A moment bootstrap for the Hubbard model on a chain with hexagons and six sites per cell at n = 3/4

Spin-½ electrons move on an infinite one-dimensional lattice with sites A, B, C, D, E and F in each cell. Each cell's bonds, with the far end's cell offset in brackets, are of three types:
  α: A–B, A–C, D–F, D–E(1)
  β: A–D
  γ: B–E, F–C(1)
Coordination numbers are 3 for A and D, and 2 for B, C, E and F.

  H = −Σ_bonds t T_ij + Σ_sites U d_i,

with T_ij = Σ_σ (c†_iσ c_jσ + h.c.), n_i = n_i↑ + n_i↓ and d_i = n_i↑ n_i↓. Here t = 1 and U = 16. There are n = 3/4 electrons per site, or 9/2 per cell, and e is the ground-state energy per site. Which families of operators raise the lower bound on e most?

Bounds on e are rounded outwards (lower ones down, upper ones up). Gaps and percentages come from the rounded bounds.

For any operators O_a, the matrix ⟨O_a† O_b⟩ is positive semidefinite. The expectation values (moments) of a ground state averaged over the symmetries of H obey this. So the least energy of all symmetric moments that do, and that have the given density, is a lower bound, which a sum of squares certifies. Sites are named by position, so B1 is site B of cell 1. The equations of motion
  [c↑(A0), H] = 16 n↓(A0) c↑(A0) − [c↑(B0) + c↑(C0) + c↑(D0)],
  [c↑(B0), H] = −[c↑(A0) + c↑(E0)] + 16 n↓(B0) c↑(B0)
suggest which O to try.

Positive density matrices on single bonds, kept throughout, give e ≥ −0.9079. At that optimum the amplitudes g = ⟨c†_i↑ c_j↑⟩ around site A have Σg² = 2 × 0.256² + 0.276² ≈ 0.207, within Pauli's limit ⟨n↑⟩(1 − ⟨n↑⟩) = 0.370 × 0.630 ≈ 0.233. Operators are taken from windows: those of radius 0 to 3, counted in bonds, around the site B0 hold 1, 3, 6 and 10 sites. Taking as O every c_i and c†_i in the largest window gains nothing at this precision. That optimum has Σg² = 2 × 0.254² + 0.274² ≈ 0.204. The site is empty, spin up, spin down or doubly occupied with probabilities 0.283, 0.3465, 0.3465 and 0.024, for which Cauchy–Schwarz allows 0.3465(√0.283 + √0.024)² ≈ 0.163, so no state has these moments. Adding b_iσ = (2n_i,−σ − 1)c_iσ gives −0.7619. With windows of radius 0, 1, 2 and 3 this bound is −0.9079, −0.8800, −0.7698 and −0.7619.

Upper bounds come from trial states. Uncorrelated sites, filled at random so as to minimize just the on-site terms, have energy 0. A Hartree–Fock state (local spins up to 0.41, a net spin of 0.38 per site) gives e ≤ −0.4784. Matrix-product states of bond dimension 16, 40 and 100 give e ≤ −0.5977, −0.6057 and −0.6072, the last with Sᶻ = 1/2 per cell. A gap is the distance from a lower bound to −0.6072, relative to the energy 0.6072 gained over the uncorrelated sites.

Each round now tries every remaining family and keeps the best. One-site operators fill the window of radius 3, and the others that of radius 2, which has 5 bonds. Here a pair i, j is a bond; a triple i, j, k is any three connected sites; l is two bonds from i; ñ_i = n_i − 1; S is the spin. Adjoints and all spin components are included. The 3-site ρ is the density matrix of the sites A0 B0 C0, A0 B0 E0 and A0 B0 D0. A ground state also has ⟨[H, O]⟩ = 0, which is tried for number-conserving O of low degree whose equation needs no new moments. Each entry is the rise of the rounded lower bound, in percent of the distance 0.1547 from −0.7619 to the upper bound, and 0 stands for anything under 0.05.
family | new moments at first | round 1 | round 2 | round 3 | round 4 | round 5 | round 6
{n_i, n_i², S_i, c†_i c_j} | 150 | 1.1 | 0 | 0 | 0.2 | 0.1 | 0
{c_i c_i, c_i c_j} | 49 | 0 | 0 | 0 | 0 | 0 | 0
ñ_i c_j | 106 | 9.7 | 5.4 | 2.4 | 2.1 | 1.9 | kept
S_i c_j | 124 | 24.8 | kept | kept | kept | kept | kept
c†_i c_j c_j | 104 | 1.2 | 2.5 | 0.3 | 0.5 | 0.7 | 0.8
S_i S_j | 21 | 0.1 | 0 | 0 | 0 | 0 | 0
S_i b_j | 124 | 13.0 | 28.0 | kept | kept | kept | kept
ñ_i ñ_j c_k | 370 | 0 | 0 | 0.7 | 0.3 | 0.3 | 0.2
ñ_i c_l | 126 | 0.3 | 0.4 | 0.2 | 1.1 | 0.9 | 1.4
S_i c_l | 148 | 3.9 | 4.3 | 2.0 | 2.8 | kept | kept
3-site ρ | 195 | 16.9 | 9.0 | 3.0 | kept | kept | kept
⟨[H, O]⟩ = 0 | 0 | 4.0 | 0.2 | 0.4 | 1.4 | 0.7 | 0.4
Once S_i c_j is in, the gain from S_i b_j grows from 13.0% to 28.0%. Once S_i c_j is in, the gain from c†_i c_j c_j grows from 1.2% to 2.5%.

In the ladder each row adds to those above it. The last columns are some uncertified means at one optimum. Sums and limits use their unrounded values.
added | moments | largest matrix | seconds for this solve alone | lower bound | gap | T_ij on α | T_ij on γ | S_i·S_j on α | S_i·S_j on β | S_i·S_j on γ | Σg² | its Cauchy–Schwarz limit
bonds only | 30 | 4 | <0.1 | −0.9079 | 50% | 1.023 | 0.942 | −0.343 | −0.323 | −0.363 | 0.207 | 0.165
c_i | 44 | 10 | <0.1 | −0.9079 | 50% | 1.018 | 0.938 | −0.344 | −0.325 | −0.362 | 0.204 | 0.163
b_i | 80 | 20 | <0.1 | −0.7619 | 25% | 0.771 | 0.764 | −0.334 | −0.266 | −0.404 | 0.111 | 0.144
S_i c_j | 204 | 30 | 0.1 | −0.7236 | 19% | 0.725 | 0.704 | −0.177 | −0.093 | −0.288 | 0.095 | 0.142
S_i b_j | 379 | 40 | 0.2 | −0.6803 | 12% | 0.683 | 0.661 | −0.139 | −0.115 | −0.249 | 0.088 | 0.144
3-site ρ | 523 | 40 | 0.4 | −0.6757 | 11% | 0.684 | 0.651 | −0.143 | −0.111 | −0.228 | 0.088 | 0.144
S_i c_l | 774 | 52 | 0.7 | −0.6714 | 11% | 0.678 | 0.645 | −0.144 | −0.104 | −0.217 | 0.086 | 0.143
ñ_i c_j | 954 | 62 | 0.9 | −0.6685 | 10% | 0.675 | 0.643 | −0.145 | −0.110 | −0.212 | 0.086 | 0.143
ñ_i c_l | 1184 | 74 | 2 | −0.6664 | 9.7% | 0.674 | 0.639 | −0.147 | −0.114 | −0.207 | 0.086 | 0.143
all the others at once | 2090 | 99 | 7 | −0.6625 | 9.1% | 0.672 | 0.641 | −0.149 | −0.122 | −0.215 | 0.085 | 0.146
A spin with three neighbours has Σ_j S_i·S_j ≥ −1.25. In the row 'b_i', site A holds a spin with probability 0.674, which allows −0.843, yet the sum is −0.934. The later rows respect this to 0.01 at that site.

From the bound −0.6664 after round 6, leaving out c_i costs 0.0378; b_i costs 0.0371; S_i c_j costs 0.0307; S_i b_j costs 0.0208; S_i c_l costs 0.0048; 3-site ρ costs 0.0037; ñ_i c_j costs 0.0036; ñ_i c_l costs 0.0021.

The gap 0.0553 of the best bound splits among the terms of H by the difference of their uncertified means:
term | coefficient per site | mean in the bound | in the best trial state | part of the gap
d_i on A and D | 16/3 | 0.00928 | 0.00924 | −0.0002
d_i on B, C, E and F | 32/3 | 0.00594 | 0.00488 | −0.0113
T_ij on α bonds | −2/3 | 0.67247 | 0.63978 | 0.0218
T_ij on β bonds | −1/6 | 0.68019 | 0.58331 | 0.0161
T_ij on γ bonds | −1/3 | 0.64057 | 0.55450 | 0.0287
These approximate parts add up to 0.0551.

Result: −0.6625 ≤ e ≤ −0.6072, a gap of 9.1%. The best mean-field energy found, −0.4784, is too high by 0.1288 to 0.1841.